Bounds on ground-state correlations in the Hubbard model with exchange on the chain of edge-sharing hexagons at n = 1

Spin-½ electrons move on an infinite one-dimensional lattice with sites A, B, C and D in each cell. Each cell's bonds, with the far end's cell offset in brackets, are of two types:
  α (legs): A–B, C–D, B–A(1), D–C(1)
  β (rungs): A–C
Coordination numbers are 3 for A and C, and 2 for B and D.

  H = Σ_bonds [−t T_ij + J S_i·S_j] + Σ_sites (U/2) q_i²,

with T_ij = Σ_σ (c†_iσ c_jσ + h.c.), q_i = n_i − 1 and S_i the spin at i. Here t = 1, J = −0.4 and U = 2. There is n = 1 electron per site, and e is the ground-state energy per site. What can be proved about ⟨q(B0)²⟩ and ⟨S(A0)·S(B0)⟩ and about other local means, in any ground state averaged over the translations and point symmetries of H? Sites are named by position, so B1 is site B of cell 1.

Bounds and proved ranges are rounded outwards (lower ends down, upper ends up). Percentages and ratios come from the printed numbers.

Averaging also over spin rotations and the particle–hole symmetry changes none of the means bounded here. The state's expectation values (moments) have the given density, and obey four more kinds of constraint. Minimizing and maximizing a mean over all symmetric moments that do so is a semidefinite program, whose dual certifies the range.

Positivity: ⟨O†O⟩ ≥ 0 for every O on one bond, and for all linear combinations of the following. Operators are taken from windows: those of radius 0 to 3, counted in bonds, around the sites A0 B0 hold 2, 5, 10 and 14 sites. The largest supplies c_i; b_i. That of radius 2 supplies S_i; {n_i, n_i²}; c_i c_i; c†_i c_j; c_i c_j; q_i c_j; S_i c_j; c†_i c_j c_j. Here a pair i, j is a bond; b_iσ = (2n_i,−σ − 1)c_iσ. Adjoints and all spin components are included. Positivity is also imposed for all O on the sites A0 B0 C0 D0. These involve 790 moments and give e ≥ −0.9196.

Energy: a ground state lies below every trial state. Uncorrelated sites, filled at random so as to minimize just the on-site terms, have energy 0. A Hartree–Fock state (local spins up to 0.17, hardly any net spin) gives e ≤ −0.8522. Matrix-product states of bond dimension 16, 40 and 100 give e ≤ −0.8594, −0.8845 and −0.8888. So the moments' energy is held below −0.8888.

Stationarity: ⟨[H, O]⟩ = 0 for every number-conserving O. A search among O of low degree gave eight independent equations with no new moments, raising the bound to −0.9193.

Stability: the state is a ground state of H − μN for some chemical potential μ, so ⟨O†[H − μN, O]⟩ ≥ 0. This is imposed for linear combinations of one-site operators from the window of radius 2. Particle–hole symmetry allows μ = 0, so they may add or remove particles. For Hermitian O it is the sum rule ⟨[O, [H, O]]⟩ ≥ 0:
  O = q(B0) gives 2⟨T(A0,B0)⟩ ≥ 0;
  O = Sᶻ(B0) gives 0.5⟨T(A0,B0)⟩ + (8/15)⟨S(A0)·S(B0)⟩ ≥ 0.

The table has the proved ranges as constraints are added, and then as some are weakened again.
constraints | ⟨q(B0)²⟩ | ⟨S(A0)·S(B0)⟩ | seconds
single bonds and energy | 0.062 to 0.864 | −0.695 to 0.055 | <0.1
positivity and energy | 0.241 to 0.465 | −0.253 to −0.093 | 3
+ stationarity | 0.293 to 0.429 | −0.234 to −0.106 | 3
+ stability | 0.293 to 0.429 | −0.232 to −0.106 | 4
all four, with the mean-field ceiling −0.8522 | 0.265 to 0.462 | −0.256 to −0.071 | 4
no energy ceiling | 0.172 to 0.462 | −0.268 to 0.048 | 4
no energy ceiling and no stability | 0.000 to 1.000 | −0.357 to 0.250 | 2
For ⟨q(B0)²⟩, stationarity narrows the range by 39%. With no ceiling it is 2.1 times as wide, and there stability cuts 71% of the range. For ⟨S(A0)·S(B0)⟩, stationarity narrows the range by 20%, and stability then narrows it by 1.6%. With no ceiling it is 2.5 times as wide, and there stability cuts 48% of the range.

With all constraints, and P_ij = c†_i↑ c†_i↓ c_j↓ c_j↑ + h.c., the proved ranges are these, beside uncertified values.
mean | bonds apart | proved range | best trial state | mean field
⟨q(B0)²⟩ | 0 | 0.293 to 0.429 | 0.368 | 0.442
⟨q(A0)²⟩ | 0 | 0.366 to 0.470 | 0.422 | 0.493
⟨T(A0,B0)⟩ | 1 | 1.047 to 1.211 | 1.128 | 1.146
⟨T(A0,C0)⟩ | 1 | 0.612 to 1.090 | 0.924 | 0.941
⟨S(A0)·S(B0)⟩ | 1 | −0.232 to −0.106 | −0.163 | −0.133
⟨S(A0)·S(C0)⟩ | 1 | −0.189 to 0.022 | −0.098 | −0.087
⟨S(A0)·S(D0)⟩ | 2 | −0.163 to 0.113 | 0.013 | 0.011
⟨S(A0)·S(A1)⟩ | 2 | −0.173 to 0.174 | 0.006 | 0.004
⟨S(B0)·S(B1)⟩ | 2 | −0.282 to 0.250 | 0.023 | 0.033
⟨q(A0) q(B0)⟩ | 1 | −0.185 to −0.083 | −0.126 | −0.164
⟨q(A0) q(C0)⟩ | 1 | −0.187 to 0.031 | −0.088 | −0.111
⟨q(B0) q(B1)⟩ | 2 | −0.153 to 0.109 | −0.015 | −0.016
⟨q(A0) q(D0)⟩ | 2 | −0.101 to 0.092 | −0.009 | −0.001
⟨q(A0) q(A1)⟩ | 2 | −0.126 to 0.083 | −0.009 | −0.00004
⟨P(A0,C0)⟩ | 1 | −0.010 to 0.159 | 0.088 | 0.111
⟨P(A0,B0)⟩ | 1 | 0.089 to 0.172 | 0.126 | 0.164

The sign of the spin correlation is antiferromagnetic for ⟨S(A0)·S(B0)⟩, and left open for ⟨S(A0)·S(C0)⟩, ⟨S(A0)·S(D0)⟩, ⟨S(A0)·S(A1)⟩ and ⟨S(B0)·S(B1)⟩. The ranges exclude the mean-field value of ⟨q(B0)²⟩ and ⟨q(A0)²⟩. The energy itself is known to 3.4% of the 0.8888 gained over the uncorrelated sites: −0.9193 ≤ e ≤ −0.8888.